Second-order bounds on the dipole moment μ_y of hypoxanthine

Hypoxanthine, C₅H₄N₄O, has the SMILES O=c1[nH]cnc2[nH]cnc12, whose order numbers its heavy atoms. It is held planar, with these (y, z) in Å: O1 (2.23, −1.77), C2 (1.15, −1.22), N3 (−0.06, −2.01), C4 (−1.34, −1.53), N5 (−1.66, −0.27), C6 (−0.56, 0.54), N7 (−0.56, 1.91), C8 (0.76, 2.31), N9 (1.60, 1.30), C10 (0.79, 0.18). Hydrogens lie on the outer bisectors, with N–H = 1.01 Å and C–H = 1.09 Å. Ĥ is the Coulomb Hamiltonian of 8 of its 12 valence π electrons (62 electrons in all are frozen) in 8 orbitals: π₃² π₄² π₅² π₆² of Hartree–Fock (RHF) in 6-31G, and the 4 virtual π combinations closest to the STO-3G space. Its rounded integrals define a finite-basis problem, not the continuum one. Energies are in Eh, with totals counted from E(RHF) = −484.106 Eh. The Fock levels are π₃ −0.535 (28% on O1), π₄ −0.438 (29% on N3), π₅ −0.419 (39% on N7), π₆ −0.322 (22% on C10), π₇ 0.163 (37% on C4), π₈ 0.194 (35% on C2), π₉ 0.267 (33% on C8) and π₁₀ 0.396 (27% on C10). Percentages are uncertified weights of orbitals on atoms and, below, of vectors in excitations i → a of the RHF determinant (only the largest are listed).

ψ is the lowest of 1764 ¹A′ states (in Cs), and A is the dipole moment μ_y, Σqy over all charges q, about the centre of nuclear charge (in D). Operators are projected on these states. Enclose ⟨A⟩ in ψ with a width quadratic in the error of the trial states φ: configuration interaction with at most a given number of unpaired electrons, the seniority. A sharp floor under the second level may be used. Bounds are rounded outwards. Widths are taken from the printed bounds; other table entries, intermediate steps and diagnostics use unrounded values.

As exceptions, shares of the width and ratios quoted in the text come from the printed numbers. The bound s on the sine of φ's angle to ψ is rounded up.

The one-electron matrix of A has the rounded eigenvalues −8.48, −5.91, −3.26, −2.01, −0.57, 3.61, 6.12, 8.59, and the frozen electrons add −1.79. Filling the unrounded ones from either end with 4 pairs gives A₋ = −41.2 ≤ A ≤ A₊ = 33.8. The second ¹A′ level (67% π₆ → π₇), rounded down, is β = 0.197. A verified Cholesky factorization of Ĥ − β plus a rank-one term proves that only ψ lies below it (this step needs the whole matrix, and is not timed below). Let E and a be the means in φ, r = (Ĥ − E)φ, σ = ‖r‖ and f = (A − a)φ. By Temple and Eckart, the sine of φ's angle to ψ is at most s = σ/√(σ² + (β − E)²).

For x ⊥ φ, subtracting [Ĥ, |x⟩⟨φ| − |φ⟩⟨x|] from A leaves ⟨A⟩ unchanged since ψ is an eigenstate (the hypervirial theorem). In φ, the mean becomes a′ = a − 2⟨r, x⟩ and the spread ρ = ‖f − Kx‖, where K is Ĥ − E projected off φ. Splitting ψ along and across φ then puts ⟨A⟩ between a′ ∓ 2sρ + s²(A∓ − a′ ∓ 2σ‖x‖), and solving Kx ≈ f removes the term linear in s.

Seniority 6 has E = −0.0694 and σ = 0.007580, so s = 0.007580/√(0.007580² + 0.2664²) ≈ 0.0285. It has a = −5.4466, ‖f‖ = 6.861 and ⟨r, f⟩ = 0.000112. On f, K has mean 0.44803 and root mean square 0.46730, so the best multiple is x = (0.44803/0.46730²) f = 2.05 f, with ρ = 6.861×√(1 − (0.44803/0.46730)²) ≈ 1.95. With x minimizing ρ among m vectors f, Kf, …:
m | ms | ρ | ‖x‖ | a′ | 2sρ | lower | upper
0 | – | 6.86 | 0 | −5.4466 | 0.390 | −5.87 | −5.02
1 | 7 | 1.95 | 14.1 | −5.4471 | 0.111 | −5.59 | −5.30
2 | 12 | 0.930 | 15.8 | −5.4464 | 0.0529 | −5.53 | −5.36
4 | 18 | 0.363 | 16.6 | −5.4465 | 0.0206 | −5.50 | −5.39
8 | 27 | 0.0474 | 16.9 | −5.4464 | 0.00270 | −5.479 | −5.411
16 | 40 | 0.000476 | 16.9 | −5.4464 | 2.71×10⁻⁵ | −5.476 | −5.414

At m = 8 the bounds are −5.4464 − 0.00270 − 0.000809×(35.75 + 0.26) and −5.4464 + 0.00270 + 0.000809×(39.25 + 0.26). The two terms in ρ are then 7.9% of the width, against 92% at m = 0. The last x is 30% π₆ → π₇, 25% π₆ → π₈ and 9.7% π₄ → π₈, and its largest contribution to a′ − a is 0.00026 (π₃ π₄ π₅ π₆ → π₇ π₈ π₉ π₁₀).

Diagonalization gives −5.446, from which these errors are counted. Each row uses the first m within 15% of its best width, and the last column divides its width by 0.451, the distance from RHF's −5.897 to the uncertified true −5.446 (A₋ or A₊ marks a bound no better than that):
φ | dimension | σ | s | error of a | of the last a′ | width at m = 0 | m used | lower | upper | relative width
RHF | 1 | 0.248 | 0.784 | −0.45 | 0.15 | 72 | 1 | −38 | 29 | 150
seniority 0 | 70 | 0.217 | 0.706 | −0.43 | 0.077 | 60 | 2 | −30 | 21 | 110
seniority 2 | 630 | 0.182 | 0.618 | −0.23 | −0.0056 | 48 | 2 | −24 | 14 | 84
seniority 4 | 1470 | 0.0361 | 0.135 | −0.027 | −0.00046 | 5.1 | 8 | −6.2 | −4.6 | 3.5
seniority 6 | 1750 | 0.00758 | 0.0285 | −0.00028 | −2.2×10⁻⁵ | 0.85 | 8 | −5.479 | −5.411 | 0.15

From seniority 0 to seniority 6, s falls 25-fold, the plain width 71-fold and the corrected one 750-fold. The RHF value, −5.8974, is first excluded by seniority 6, and that proves that correlation in this space raises ⟨A⟩ by 0.421 to 0.484 D. ⟨A⟩ is negative, as seniority 4 is the first to prove. Of the uncertified shift, 0.451, changes of occupation (chiefly π₄ −0.037, π₆ −0.063, π₇ +0.049, π₈ +0.049 and π₉ +0.042) supply 0.118. The other 0.333 is off-diagonal, A_pq times the density matrix, with its largest terms from π₆–π₇ (2×2.55×0.0420 ≈ 0.21), π₆–π₈ (2×2.71×0.0193 ≈ 0.10) and π₃–π₈ (2×0.878×0.0287 ≈ 0.050).